TE gap above band 3 of a hexagonal photonic crystal of round holes, with plane group p31m

Light in the plane of an infinite crystal obeys −∇·(∇H/ε) = (2πν)² H, for the field perpendicular to the plane, where ν is 1 over the vacuum wavelength. The cell is spanned by two unit vectors 120° apart. With centres in fractional coordinates, ε = 1 in discs of radius 0.24 centred at (0, 0.7), (0.3, 0.3) and (0.7, 0); and ε = 9 elsewhere. Bound max ν₃(k) and min ν₄(k) over the Brillouin zone.

Bounds, including that on |k|, are rounded outwards (lower ones down, upper ones up). So are the percentages that bound gap/midgap, which come from the printed bounds on ν.

Wave vectors are listed in the reciprocal basis, so exp(2πi G·r) is periodic for integers G = (h, j), and |G|² = (4/3)[h² + hj + j²]. The discs fill f = 3×π×0.24²/(√3/2) ≈ 0.6268 of the cell. So 1/ε has mean 0.6683 and Fourier coefficients (8/9) × f F S, where F = 2J₁(x)/x at x = 2π|G| × radius, and S is the mean of exp(−2πi G·r) over the centres. These are the first few, with each entry calculated from unrounded values:

G | G² | x | F | S | coefficient
(1, 0) | 4/3 | 1.74 | 0.666 | 0.127 | 0.0472
(1, 1) | 4 | 3.02 | 0.221 | −0.476 + 0.830i | −0.0585 + 0.1022i
(2, 0) | 16/3 | 3.48 | 0.083 | −0.206 | −0.0095
(2, 1) | 28/3 | 4.61 | −0.112 | −0.103 + 0.317i | 0.0064 − 0.0198i
(3, 0) | 12 | 5.22 | −0.132 | 0.873 | −0.0641
(2, 2) | 16 | 6.03 | −0.090 | −0.436 − 0.709i | 0.0218 + 0.0354i
(3, 1) | 52/3 | 6.28 | −0.068 | 0.270 − 0.196i | −0.0102 + 0.0074i

Write [g] for a function's matrix in the kept plane waves. Ritz's method, with [1/ε], gives upper bounds. By Cauchy–Schwarz, multiplication by a positive g is at least the operator that is [1/g]⁻¹ on those waves and 0 on the rest. Apply that to g = 1/ε − 1/c, with a constant c > 9. The omitted waves then decouple and see ε = c. So replacing [1/ε] by 1/c + [1/g]⁻¹ gives lower bounds, so long as each omitted wave has |k + G|² ≥ cν².

Symmetry and time reversal leave 1/12 of the zone, a triangle with corners Γ = (0, 0), M = (1/2, 0) and K = (1/3, 1/3). There |k| ≤ 0.667, so c = (least omitted |G| − 0.667)²/0.87², rounded down, serves up to ν = 0.87. The usual inverse rule, [ε]⁻¹, is the limit c → ∞, which has no such guarantee. Where a coarse search puts the edges:

waves | next G² | c | ν₃ at Γ | ν₄ at M | ν₄ by the inverse rule | time
19 | 28/3 | 7.53 | ≤ 0.793, no lower bound | ≤ 0.880, no lower bound | 0.724 | 3 ms
61 | 76/3 | 25.1 | [0.511, 0.663] | [0.717, 0.854] | 0.739 | 13 ms
199 | 76 | 85.6 | [0.526, 0.602] | [0.742, 0.807] | 0.745 | 0.1 s
595 | 676/3 | 271 | [0.529, 0.568] | [0.749, 0.785] | 0.750 | 2.3 s

With 595 waves, the symmetry points and corners have:

k | vacuum ν² | ν₃ | ν₄
Γ | 0, 4/3 (×6) | [0.529, 0.568] | [0.752, 0.792]
M | 1/3 (×2), 1 (×2) | [0.480, 0.516] | [0.749, 0.785]
K | 4/9 (×3), 16/9 (×3) | [0.394, 0.427] | [0.821, 0.867]

The quadratic form is convex in k. So on a triangle, the top Ritz value in the centre's three lowest states is greatest at a corner, and bounds ν₃ from above. Five triangles give ν₃ ≤ 0.582:

corners | its ν there
Γ, (1/8, 0), (1/12, 1/12) | 0.582, 0.561, 0.559
(1/12, 1/12), (1/4, 0), (1/6, 1/6) | 0.562, 0.551, 0.523
(1/8, 0), (1/4, 0), (1/12, 1/12) | 0.561, 0.545, 0.559
(1/6, 1/6), M, K | 0.536, 0.561, 0.460
(1/4, 0), M, (1/6, 1/6) | 0.548, 0.539, 0.536

For ν₄, take the lower-bound form, replace it by its tangent in k at the centre, and add a large penalty, of rank three, on its own three lowest states there. The least eigenvalue is then at most ν₄², and concave in k, so it's least at a corner. Five triangles give ν₄ ≥ 0.731:

corners | its ν there
Γ, (1/4, 0), (1/6, 1/6) | 0.731, 0.749, 0.758
(1/6, 1/6), (1/3, 1/12), K | 0.760, 0.748, 0.808
(1/4, 0), M, (1/6, 1/6) | 0.749, 0.738, 0.756
(1/3, 1/12), (5/12, 1/6), K | 0.745, 0.774, 0.813
(1/3, 1/12), M, (5/12, 1/6) | 0.756, 0.740, 0.768

Now bisect the worst cell repeatedly, each half keeping its parent's bound if that is better.

triangles | max ν₃ ≤ | min ν₄ ≥ | gap/midgap ≥ | time
1 + 1 | 0.702 | 0.664 | not proved | 1.2 s
5 + 5 | 0.582 | 0.731 | 22.6% | 7.6 s
20 + 20 | 0.568 | 0.748 | 27.3% | 30 s

So 0.568 < ν < 0.748 has no TE mode. Conversely ν₃ ≥ 0.529 at Γ and ν₄ ≤ 0.785 at M, which encloses both edges and limits the ratio to 39.0%. Before rounding, the cutoff's uncertainty in those two levels makes up nearly all of the enclosures' combined width. The Ritz states of ν₃ at Γ and ν₄ at Γ hold 69% and 46% of their electric energy where ε = 9.

With 301 waves and other sizes:

radius | max ν₃ | min ν₄
0.21 | [0.456, 0.477] | [0.624, 0.668]
0.23 | [0.497, 0.541] | [0.701, 0.754]
0.25 | [0.569, 0.643] | [0.788, 0.862]

Raising ε anywhere lowers every frequency, so 0.643 < ν < 0.701 stays free of TE modes even if each radius errs independently by up to 0.01.